Closing an energy window from both sides: 5 electrons in 6 orbitals of the radical cation of germene with the three bonds at Ge in one plane

CH₄Ge⁺, the radical cation of germene (SMILES C=[GeH2]), with the three bonds at Ge in one plane. Bond lengths in Å: C–Ge 1.90; Ge–H6 1.52. We keep 5 electrons in 6 localized ROHF/def2-SVP orbitals of the doublet, and freeze the other 36. Filled in the mean field: 1 = σ(C–Ge), 2 = σ(Ge–H6). Half filled: 3 = π(C–Ge). Empty: 4 = π*(C–Ge), 5 = σ*(C–Ge), 6 = σ*(Ge–H6).

H = Σ h_pq E_pq + ½ Σ (pq|rs)(E_pq E_rs − δ_qr E_ps), where E_pq = a_p†a_q + b_p†b_q, and a and b annihilate up and down electrons. Our bounds are for this finite model, defined by these rounded integrals, with h_pq = h_qp, (pq|rs) = (qp|rs) = (rs|pq) and all others zero. Repulsion integrals under 8 were replaced by their mean field. All energies are in millihartree.
h11 = −2445, h22 = −2143, h33 = −1888, h44 = −1662, h55 = −1644, h66 = −1514, h12 = −85, h15 = −85, h16 = −18, h25 = 87, h26 = −46, h34 = −21, h56 = 133
(11|11) = 598, (11|22) = 267, (11|33) = 445, (11|44) = 342, (11|55) = 478, (11|66) = 285, (22|22) = 572, (22|33) = 216, (22|44) = 301, (22|55) = 287, (22|66) = 500, (33|33) = 456, (33|44) = 312, (33|55) = 387, (33|66) = 230, (44|44) = 340, (44|55) = 331, (44|66) = 297, (55|55) = 430, (55|66) = 292, (66|66) = 482
(13|13) = 53, (14|14) = 14, (15|15) = 106, (16|16) = 15, (24|24) = 24, (25|25) = 18, (26|26) = 118, (34|34) = 74, (35|35) = 20, (45|45) = 23, (46|46) = 19, (56|56) = 20
(11|12) = 11, (11|15) = 80, (11|16) = −23, (11|25) = −35, (11|26) = 44, (11|34) = 51, (11|56) = −32, (22|15) = −42, (22|16) = 38, (22|26) = −72, (22|34) = −44, (22|56) = −10, (33|15) = 87, (33|16) = −19, (33|25) = −25, (33|26) = 30, (33|34) = 92, (33|56) = −25, (44|12) = 8, (44|25) = −9, (44|26) = 40, (44|34) = −10, (55|15) = 61, (55|16) = −14, (55|25) = −19, (55|26) = 40, (55|34) = 37, (55|56) = −19, (66|15) = −36, (66|16) = 30, (66|26) = −81, (66|34) = −36
(12|15) = −9, (12|25) = −8, (12|26) = 16, (13|24) = −11, (13|35) = 12, (13|45) = 28, (13|46) = −9, (14|24) = 8, (14|35) = 15, (15|16) = −17, (15|26) = −8, (15|34) = 67, (15|56) = −12, (16|26) = −10, (16|34) = −12, (16|56) = −9, (23|24) = −8, (24|45) = −8, (24|46) = 19, (25|56) = 15, (34|56) = −10

We want a narrow window on the energy E of the lowest doublet. Is the lower bound or the trial state more at fault? The variational 2-RDM (two-electron reduced density matrix) lower bound, or bootstrap, is a semidefinite program. Its unknowns are the one- and two-body moments (expectation values), and it minimizes ⟨H⟩ under conditions that the true state meets. The moments that it finds, the minimizer, need not be those of any state. They can be taken real, and averaged over spin rotations and the changes of orbitals' signs that leave H unchanged. For an open shell, averaging over rotations makes the program smaller but the bound weaker. We start with the sum rules ⟨N⟩ = 5, ⟨E_pq N⟩ = 5⟨E_pq⟩ and ⟨S²⟩ = ¾, and with ⟨O†O⟩ ≥ 0 for every O that removes two electrons (the P condition), adds two (Q) or moves one (G). At each step we try further conditions, going on to larger ones, up to a limit, if none gains much. We shortlist them by their results, and from that list keep the cheapest that gains at least three quarters as much as the best. We then try some larger trial states, and take the smallest that would gain more than that condition did. As if full CI were out of reach, we allow at most 178 coefficients.

For orbital 1, say, α1 = a1†a1, β1 = b1†b1, α1′ = 1 − α1, n1 = E11, m1 = 2 − n1, q1 = n1 − 1, S1 is its spin, and z1, s1 and d1 project on zero, single and double occupation. A configuration lists the number of electrons in each orbital. The upper bound comes from a cheap configuration-interaction (CI) trial state, here CI in the configurations 221000, 201002, 021020 and 120110, at −7582.461. Its main configurations, with their weights rounded down, are 221000 98.0%, 201002 0.85%, 120110 0.63%, 021020 0.49%. We start from the minimizer's likeliest configuration, and add others, now and later, in order of their gains in perturbation theory. Numbers are computed in floating point unless they are called proved. Proved bounds are rounded outwards. Unproved energies and gains can be off by 1 in their last digit, as we round them so that they add up. Working uses the printed numbers, an expectation value given without working uses the unrounded moments, and a 0 may be a small number rounded.

Step 1. P, Q and G give −7592.367, which leaves a gap of 9.906. We show a few of the moments, rounded, in units of 10⁻⁴. We mostly pick ones that differ a lot from the trial state's, or that a test below depends on.
moment | meaning | trial state | minimizer
n4 | electrons in π*(C–Ge) | 63 | 211
m1m2 | holes in σ(C–Ge) times holes in σ(Ge–H6) | 0 | 244
m2n4 | holes in σ(Ge–H6) times electrons in π*(C–Ge) | 0 | 259
m2n5 | holes in σ(Ge–H6) times electrons in σ*(C–Ge) | 0 | 194
m2n6 | holes in σ(Ge–H6) times electrons in σ*(Ge–H6) | 342 | 428
E51 | an electron from σ(C–Ge) to σ*(C–Ge) | 0 | 102
E51E43 | electrons from σ(C–Ge) to σ*(C–Ge) and from π(C–Ge) to π*(C–Ge) | −1064 | −1337
Against the trial state, the minimizer changes the terms of H that move no electrons by +14.00. Among the others, it saves most on moving two electrons from σ(C–Ge) and π(C–Ge) to π*(C–Ge) and σ*(C–Ge) (−4.36), then an electron from σ(C–Ge) to σ*(C–Ge) (−2.55), then two electrons from σ(C–Ge) and σ(Ge–H6) to π(C–Ge) and π*(C–Ge) (−2.14).

Erdahl's T1 condition is ⟨O†O + OO†⟩ ≥ 0 for any sum O of products of three annihilators. The three-body terms cancel. T2 is like T1, but for products of a creator followed by two annihilators. The negative eigenvalues of the whole T1 matrix, over spin orbitals, add up to −1505 in those units, with most weight on products of the orbitals 256 (9%), 246 (9%), 125 (8%) and 133 (7%). Those of T2 add up to −6951, led by 1†26 (4%), 4†15 (3%), 2†24 (3%) and 5†14 (3%).

To find the numbered tests, we scan thousands of simple inequalities at the minimizer, and pick a few that it breaks, favouring short ones with a large estimated gain.

(1) X = n5 + n6 − m2, the electrons in σ(Ge–H6), σ*(C–Ge) and σ*(Ge–H6) less 2, takes integer values, so X² ≥ X.
⟨X⟩ = ⟨n5 + n6 − m2⟩ = 238 + 221 − 266 = 193
⟨X²⟩ = ⟨m2 + n5 + n6 + 2 z2 + 2 d5 + 2 d6 − 2 m2n5 − 2 m2n6 + 2 n5n6⟩ = 266 + 238 + 221 + 2(125) + 2(69) + 2(105) − 2(194) − 2(428) + 2(41) = 161
⟨½X(X − 1)⟩ = ½(161) − ½(193) = −16, which is impossible. The trial state gives 50. Mixing in 16/66 ≈ 24% of the trial state would repair it, so alone it can close at most that much of the gap.

(2) An odd number of electrons in σ(Ge–H6), σ*(C–Ge) and σ*(Ge–H6) leaves a net spin. With Y = m2 − n5 − n6 + 1 and T = S2 − S5 − S6, Y + 2Tz is odd, so its square is at least 1, and averaging over rotations gives 3Y² + 4T² ≥ 3.
⟨Y²⟩ = ⟨1 + 3 m2 − n5 − n6 + 2 z2 + 2 d5 + 2 d6 − 2 m2n5 − 2 m2n6 + 2 n5n6⟩ = 10000 + 3(266) − 238 − 221 + 2(125) + 2(69) + 2(105) − 2(194) − 2(428) + 2(41) = 9775
⟨T²⟩ = ⟨¾ s2 + ¾ s5 + ¾ s6 − 2 S2·S5 − 2 S2·S6 + 2 S5·S6⟩ = ¾(15) + ¾(100) + ¾(11) − 2(15) − 2(1) + 2(−1) = 60.5
⟨3Y² + 4T² − 3⟩ = 3(9775) + 4(60.5) − 30000 = −433, which is impossible. The trial state gives 0.

T2′ extends T2 by letting each of its two squares add its own single annihilators, on any of the same orbitals, to O. Braces limit O to some orbitals. Doublet or quartet limits O to that spin. We can ask that a few orbitals have a positive reduced density matrix, with only the electron numbers and spins that the other orbitals can complete. Its higher moments are new unknowns, shared with any other condition on those orbitals.
A condition's cost is its number of Lagrange multipliers: one for an equation or inequality, and r(r + 1)/2 for each spin block with r rows, which makes 2034 for P, Q and G. Its least eigenvalue is that of its matrix at the current minimizer, in the moments' units, with a row for each distinct product of operators. Its gain is the rise in the bound when we add it and solve again. A density matrix has a row for each allowed state. Higher moments are chosen to make the least eigenvalue as large as possible, even where kept conditions share them.
To search for good orbitals for a type of condition, we estimate the gains of many choices, solve with up to three of the most promising, and list the best. Other candidates may just take the orbitals of a numbered test. In all we solve with 11 conditions, and list 6.
condition | cost | least eigenvalue | gain
(1) alone | 1 | – | 0.027
(2) alone | 1 | – | 0.185
quartet T2 on {1,2,6} | 45 | −35 | 0.564
T2′ on {2,5} | 81 | −19 | 0.043
density matrix of {2,5,6} | 104 | −2.0 | 0.327
T2 on {1,2,6} | 423 | −35 | 0.879
We keep T2 on {1,2,6}, and the gap falls to 9.027.

We can also lower the upper bound. The trial state has 5 coefficients, one for each spin-adapted configuration, and we try some with more.
trial state | coefficients | fall in energy
the same CI with 021011, 201200, 120101 and 220100 added | 11 | 1.835
the same CI with 021011, 201200, 120101, 220100, 121010, 111002, 112100 and 021200 added | 18 | 3.021
CI with a fixed number of electrons in each group of orbitals (2 in {1,5}, 2 in {2,6}, 1 in {3,4}) | 34 | 1.239
CISDT (up to three electrons moved from 221000) | 172 | 4.052
We move to the same CI with 021011, 201200, 120101 and 220100 added, at −7584.296, and the gap falls to 7.192.

Step 2.
moment | meaning | trial state | minimizer
m1m2 | holes in σ(C–Ge) times holes in σ(Ge–H6) | 0 | 178
m2n4 | holes in σ(Ge–H6) times electrons in π*(C–Ge) | 14 | 237
S3·S6 | spin correlation of π(C–Ge) and σ*(Ge–H6) | 0 | 28
E31² | a pair from σ(C–Ge) to π(C–Ge) | 0 | −116
E41E53 | electrons from σ(C–Ge) to π*(C–Ge) and from π(C–Ge) to σ*(C–Ge) | 283 | 19

The negative eigenvalues of T1 add up to −1169, led by 125 (12%), 135 (8%), 246 (8%) and 133 (7%). Those of T2 add up to −5312, led by 4†15 (4%), 1†14 (3%), 2†24 (3%) and 5†14 (3%).

(3) The spin of π(C–Ge) can couple to σ*(Ge–H6) only while that holds one electron, and S3·S6 is −¾ in a singlet and ¼ in a triplet. So S3·S6 ≤ ¼ s6.
⟨¼ s6 − S3·S6⟩ = ¼(12) − 28 = −25, which is impossible. The trial state gives 1.8.

(4) An orbital that is empty or doubly occupied acts as a spin ½ (Anderson's pseudospin), which adding a pair flips. W = ¼[(n1 − 1)(n3 − 1) − (E13² + E31²)] is a product of the pseudospins of σ(C–Ge) and π(C–Ge). It is ¼ or −¾ if neither is singly occupied, and otherwise 0. So W ≤ ¼(1 − s3).
⟨¼(1 − s3) − W⟩ = ⟨¼ − ¼ q3 − ¼ s3 + ¼ m1q3 + ½ E31²⟩ = 2500 − ¼(−102) − ¼(9867) + ¼(−42) + ½(−116) = −9.75, which is impossible. The trial state gives 29.8.

Three sets in braces give the orbitals for each of O's three factors.
We solve with 16 conditions, and list 9.
condition | cost | least eigenvalue | gain
(3) alone | 1 | – | 0.020
density matrix of {1,3} | 15 | −6.5 | 0.068
(3) for every choice of orbitals | 30 | – | 0.031
(4) for every choice of orbitals | 30 | – | 0.026
quartet T2 on {1,2,6} | 45 | 0 | 0.000
T2 on {1,3,5} | 423 | −38 | 0.230
quartet T2 on {1,2,3,4}†{1,3,4,5}{2,3,4,5} | 820 | −28 | 0.797
density matrix of {1,3,4,5} | 846 | −1.8 | 1.648
T1 on {1,3}{1,2,3,4}{1,4,5,6} | 885 | −61 | 1.538
The last addition has cut the gain of quartet T2 on {1,2,6} from 0.564 to 0.000. We keep the density matrix of {1,3,4,5}, and the gap falls to 5.544.

trial state | coefficients | fall in energy
the same CI with 111002, 121010, 112100 and 021200 added | 18 | 1.186
the same CI with 111002, 121010, 112100, 021200, 100112, 201020, 001022 and 021002 added | 23 | 1.728
CI with at most one singly occupied orbital | 60 | −7.238
multireference CISD (up to two electrons moved from 221000 or 201002) | 130 | 2.400
We move to the same CI with 111002, 121010, 112100, 021200, 100112, 201020, 001022 and 021002 added, at −7586.024, and the gap falls to 3.816.

Step 3.
moment | meaning | trial state | minimizer
m2n4 | holes in σ(Ge–H6) times electrons in π*(C–Ge) | 19 | 195
m2q3 | holes in σ(Ge–H6) times excess electrons in π(C–Ge) | 3 | −136
n5n6 | electrons in σ*(C–Ge) times electrons in σ*(Ge–H6) | 7 | 93
S4·S6 | spin correlation of π*(C–Ge) and σ*(Ge–H6) | 0 | 13
E51E43 | electrons from σ(C–Ge) to σ*(C–Ge) and from π(C–Ge) to π*(C–Ge) | −1162 | −1282
Against the trial state, the minimizer changes the terms of H that move no electrons by +6.40. Among the others, it saves most on moving two electrons from σ(C–Ge) and π(C–Ge) to π*(C–Ge) and σ*(C–Ge) (−1.61), then two electrons from σ(C–Ge) and σ(Ge–H6) to π(C–Ge) and π*(C–Ge) (−1.08), then a pair from σ(Ge–H6) to σ*(Ge–H6) (−0.71).

The negative eigenvalues of T1 add up to −650, led by 125 (15%), 126 (13%), 246 (10%) and 124 (8%). Those of T2 add up to −3286, led by 2†24 (3%), 6†24 (3%), 4†26 (3%) and 6†15 (3%).

(5) The spin of π*(C–Ge) can couple to σ*(Ge–H6) only while that holds one electron. So S4·S6 ≤ ¼ s6.
⟨¼ s6 − S4·S6⟩ = ¼(13) − 13 = −9.75, which is impossible. The trial state gives 2.2. So alone it can close at most 9.75/11.95 ≈ 82% of the gap.

(6) This tests the amplitude for moving an electron from σ*(C–Ge) to σ*(Ge–H6) with the T2 operators u = b6†a1a5, v = b6†a1a6 and w = b5†a1a6, writing (u,v) for ⟨u†v + vu†⟩.
(u,u) = ⟨α1α5β6′ + α1′α5′β6⟩ = ⟨½ n5 − ¼ m1n5 + ¼ m1n6 − ¼ n5n6 + ⅓ S1·S5 + ⅓ S1·S6 + ⅓ S5·S6⟩ = ½(225) − ¼(348) + ¼(97) − ¼(93) + ⅓(−60) + ⅓(−4) + ⅓(−8) = 2.5
(v,v) = ⟨α1α6β6′ + α1′α6′β6⟩ = ⟨½ n6 − d6 + ⅔ S1·S6⟩ = ½(216) − 101 + ⅔(−4) ≈ 4.3
(w,w) = ⟨α1β5′α6 + α1′β5α6′⟩ = ⟨½ n6 + ¼ m1n5 − ¼ m1n6 − ¼ n5n6 + ⅓ S1·S5 + ⅓ S1·S6 + ⅓ S5·S6⟩ = ½(216) + ¼(348) − ¼(97) − ¼(93) + ⅓(−60) + ⅓(−4) + ⅓(−8) = 123.5
(u,v) = ⟨a6†a5 − a6†a5α1′ − a6†a5β6⟩ = ⟨½ E65 − ½ E65n6 − ⅙ E65m1 − ⅙ E61E15⟩ = ½(−60) − ½(−25) − ⅙(−111) − ⅙(−99) = 17.5
(u,w) = ⟨−a6†b6†b5a5⟩ = ⟨−½ E65²⟩ = −½(60) = −30
(v,w) = ⟨b6†b5α1′ − b6†b5α6⟩ = ⟨−½ E65n6 + ⅓ E65m1 − ⅙ E61E15⟩ = −½(−25) + ⅓(−111) − ⅙(−99) = −8
For O = 5u − 4v + w, (O,O) = 25(2.5) + 16(4.3) + 123.5 − 40(17.5) + 10(−30) − 8(−8) ≈ −681, which is impossible. The trial state gives 241.

We solve with 20 conditions, and list 9. From a long list like this one we also drop some at random, but never the best of all.
condition | cost | least eigenvalue | gain
(5) alone | 1 | – | 0.009
(6) with any coefficients | 6 | −16 | 0.137
density matrix of {1,5,6} | 104 | −1.4 | 0.376
T1 on {1,2}{2,4,6}{2,4,5,6} | 396 | −23 | 0.337
T2 on {1,5,6} | 423 | −19 | 0.182
density matrix of {1,2,5,6} | 846 | −0.85 | 1.403
T1 on {1,3}{1,2,3,4}{1,4,5,6} | 885 | −37 | 0.612
all of T1 | 2695 | −43 | 1.455
T2′ on {2,4,6}†{1,2,6}{1,4,5,6} | 2863 | −41 | 0.546
We keep the density matrix of {1,2,5,6}, and the gap falls to 2.413.

trial state | coefficients | fall in energy
the same CI with 111011 and 111200 added | 30 | 0.211
CISD (up to two electrons moved from 221000) | 87 | 0.274
multireference CISD (up to two electrons moved from 221000 or 201002) | 130 | 0.672
CISDT (up to three electrons moved from 221000) | 172 | 0.489
The condition gained more, so the trial state stays.

Step 4.
moment | meaning | trial state | minimizer
m2n4 | holes in σ(Ge–H6) times electrons in π*(C–Ge) | 19 | 187
n4n5 | electrons in π*(C–Ge) times electrons in σ*(C–Ge) | 75 | 106
n4n6 | electrons in π*(C–Ge) times electrons in σ*(Ge–H6) | 5 | 142
E31E42 | electrons from σ(C–Ge) to π(C–Ge) and from σ(Ge–H6) to π*(C–Ge) | 276 | 719
E51E43 | electrons from σ(C–Ge) to σ*(C–Ge) and from π(C–Ge) to π*(C–Ge) | −1162 | −1241

The negative eigenvalues of T1 add up to −388, led by 124 (32%), 224 (10%), 246 (9%) and 125 (7%). Those of T2 add up to −2240, led by 6†24 (7%), 6†14 (5%), 5†24 (5%) and 4†56 (4%).

(7) This tests the amplitude for moving an electron from π(C–Ge) to π*(C–Ge) with the T2 operators u = b5†a2a4, v = b4†a2a5 and w = b5†a2a3.
(u,u) = ⟨α2α4β5′ + α2′α4′β5⟩ = ⟨½ n4 − ¼ m2n4 + ¼ m2n5 − ¼ n4n5 + ⅓ S2·S4 + ⅓ S2·S5 + ⅓ S4·S5⟩ = 4
(v,v) = ⟨α2β4′α5 + α2′β4α5′⟩ = ⟨½ n5 + ¼ m2n4 − ¼ m2n5 − ¼ n4n5 + ⅓ S2·S4 + ⅓ S2·S5 + ⅓ S4·S5⟩ = 109
(w,w) = ⟨α2α3β5′ + α2′α3′β5⟩ = ⟨½ − ¼ m2 + ½ q3 − ¼ n5 − ¼ m2q3 + ¼ m2n5 − ¼ q3n5 + ⅓ S2·S3 + ⅓ S2·S5 + ⅓ S3·S5⟩ = 4887
(u,v) = ⟨−a5†b5†b4a4⟩ = ⟨−½ E54²⟩ = −12
(u,w) = ⟨a4†a3 − a4†a3α2′ − a4†a3β5⟩ = ⟨½ E43 − ⅙ E43m2 − ⅓ E43n5 − ⅙ E42E23 − ⅙ E53E45⟩ = −264
(v,w) = ⟨−a5†b5†b4a3⟩ = ⟨−½ E53E54⟩ = −5
For O = 18u + 2v + w, (O,O) = 324(4) + 4(109) + 4887 + 72(−12) + 36(−264) + 4(−5) = −3769, which is impossible. The trial state gives 5001.

We solve with 8 conditions, and list 5.
condition | cost | least eigenvalue | gain
density matrices of {2,3,4}, {2,3,6}, {2,4,6} and {4,5,6} | 416 | −3.9 | 0.410
density matrix of {1,2,4,6} | 846 | −1.3 | 0.636
T2 on {1,2,3,4} | 2380 | −28 | 0.249
T2 on {2,3,4,5} | 2380 | −18 | 0.117
all of T1 | 2695 | −37 | 0.646
We keep the density matrix of {1,2,4,6}, and the gap falls to 1.777.

trial state | coefficients | fall in energy
the same CI with 111011 and 111200 added | 30 | 0.211
the same CI with 111011, 111200, 202100 and 210110 added | 33 | 0.352
CISD (up to two electrons moved from 221000) | 87 | 0.274
multireference CISD (up to two electrons moved from 221000 or 201002) | 130 | 0.672
We move to multireference CISD (up to two electrons moved from 221000 or 201002), at −7586.696, and the gap falls to 1.105.

We stop here, at our limit of four steps.

These four additions cost 2961. Leaving out each addition in turn would lose 0.000, 1.652, 0.983 and 0.636. So T2 on {1,2,6} could now be dropped. For comparison, with the last trial state, P, Q and G would leave 2.011 with all of T1 at a cost of 2695, or 0.290 with all of T2′ at a cost of 30201.

For the member of the multiplet with Sz = S, which S₊ annihilates, instead of the average over rotations, P, Q and G alone would cost 5772 and leave an energy gap of 2.521.

For the conditions that we kept, the Lagrange multipliers write H as a constant plus terms with nonnegative expectation values (a sum-of-squares certificate, too long to print). Rounding them and the trial state, checking in exact arithmetic and rounding the result outwards proves −7587.801 ≤ E ≤ −7586.696.
Evaluating the certificate in the trial state shows where the remaining gap is, rounded so as to add up: 0.029 in P, 0.042 in Q, 0.610 in G, 0.235 in the density matrix of {1,3,4,5}, 0.113 in the density matrix of {1,2,5,6} and 0.076 in the density matrix of {1,2,4,6}. The other condition has under 0.001. Full CI, which is affordable here, gives −7586.817, so 0.121 of the gap is the trial state's own error.